Nucleation of superconductivity at a surface in a stepped magnetic field

The linearized Ginzburg–Landau operator H = −∂²/∂x² + (−i∂/∂y − A(x))² + V(x) acts in the continuum half-plane, with ∂ψ/∂x = 0 at x = 0. The field B = A′ is 0 for 0 < x < 1 and 1 for x > 1, and A(0) = 0. V is −0.5 for 0 < x < 1, and otherwise 0. Enclose E, the bottom of the spectrum.

Bounds are rounded outwards (lower ones down, upper ones up), and the least values of G and the parabolas' minima are rounded down. Gaps come from the printed numbers.

Here A = 0 and x − 1 in turn. For ψ = e^(iky)f(x), the potential for f is (A − k)² + V, with lowest level E(k).

From above, take f = 15 − 2x − x² on 0 < x < 3, and 0 elsewhere.
x | ∫f² | ∫f′² | ∫Af² | ∫A²f²
0 to 1 | 2813/15 | 28/3 | 0 | 0
1 to 3 | 1696/15 | 224/3 | 928/15 | 5504/105
The best k is ⟨A⟩ ≈ 0.2058, with energy 0.2794 + 0.1744 − 0.0424 − 0.3119 (the last from V), so E ≤ 0.100.

At k = 0.1, for any continuous F, expanding ∫(f′ + Ff)² ≥ 0 bounds E(k) by the least of G = F′ − F² + (A − 0.1)² + V.
x | F | G | least
0 to 0.25 | 0.48x | −0.01 − 0.2304x² | −0.025
0.25 to 0.5 | −0.01 + 0.52x | 0.0299 + 0.0104x − 0.2704x² | −0.033
0.5 to 0.75 | −0.05 + 0.6x | 0.1075 + 0.06x − 0.36x² | −0.050
0.75 to 1 | −0.2 + 0.8x | 0.27 + 0.32x − 0.64x² | −0.050
1 to 1.25 | 0.16 + 0.44x | 1.6244 − 2.3408x + 0.8064x² | −0.042
1.25 to 1.5 | 0.11 + 0.48x | 1.6779 − 2.3056x + 0.7696x² | −0.049
1.5 to 1.75 | 0.11 + 0.48x | 1.6779 − 2.3056x + 0.7696x² | −0.049
1.75 to 2 | 0.18 + 0.44x | 1.6176 − 2.3584x + 0.8064x² | −0.040
above 2 | −0.74 + 0.9x | 1.5624 − 0.868x + 0.19x² | 0.571
The boundary term has the right sign, as F(0) = 0 ≥ 0, so E(0.1) ≥ −0.050, against an uncertified estimate of 0.022.

Outside −2.5 ≤ k ≤ 2.5, |A − k| ≥ 2.5 for 0 ≤ x ≤ 1. Any zero of A − k then has 2.5 magnetic lengths of uniform field on each side. Cut out with Neumann ends, that oscillator starts above 0.98|B|, and the potential is higher everywhere else, so E(k) ≥ 0.98. In between, E(k) − k² is a minimum of functions linear in k, so it's concave and lies above its chords. Fine step potentials bound E(k) at each node:
k | E(k) ≥ | parabola below E back to the last node (rounded) | its minimum
−2.5 | 6.583 | – | –
0.1 | 0.021 | k² − 0.1238k + 0.0234 | 0.019 at 0.06
0.3 | 0.046 | k² − 0.2750k + 0.0385 | 0.019 at 0.14
1 | 0.571 | k² − 0.5500k + 0.1210 | 0.046 at 0.3
2.5 | 0.999 | k² − 3.2147k + 2.7857 | 0.202 at 1.61
The weakest stretch, −2.5 to 0.1, gives E ≥ 0.019.

Finite elements at k = 0.128 give E ≤ 0.020917. Adding nodes where the bound is weakest, with each E(k) bounded to five places:
nodes | weakest k | lower | gap/max abs(B) | seconds
2 | 0.56 | −2.8 | 2.8 | 0.5
4 | 0.24 | 0.000 | 0.021 | 0.9
7 | 0.13 | 0.020854 | 6.3e-5 | 1
8 | 0.13 | 0.020887 | 3.0e-5 | 2
With 8 nodes, the parabolas stay above the unrounded upper bound outside [0.1, 0.14], so any minimizing k lies there.

At k = 0.128, ⟨x⟩ ≈ 0.74, ⟨(A − k)²⟩ ≈ 0.0834 and E″ ≈ 1.7, and the regions hold 0.7203 and 0.2797 of the state (uncertified). The band dips at least 0.979 below the bulk Landau level 1.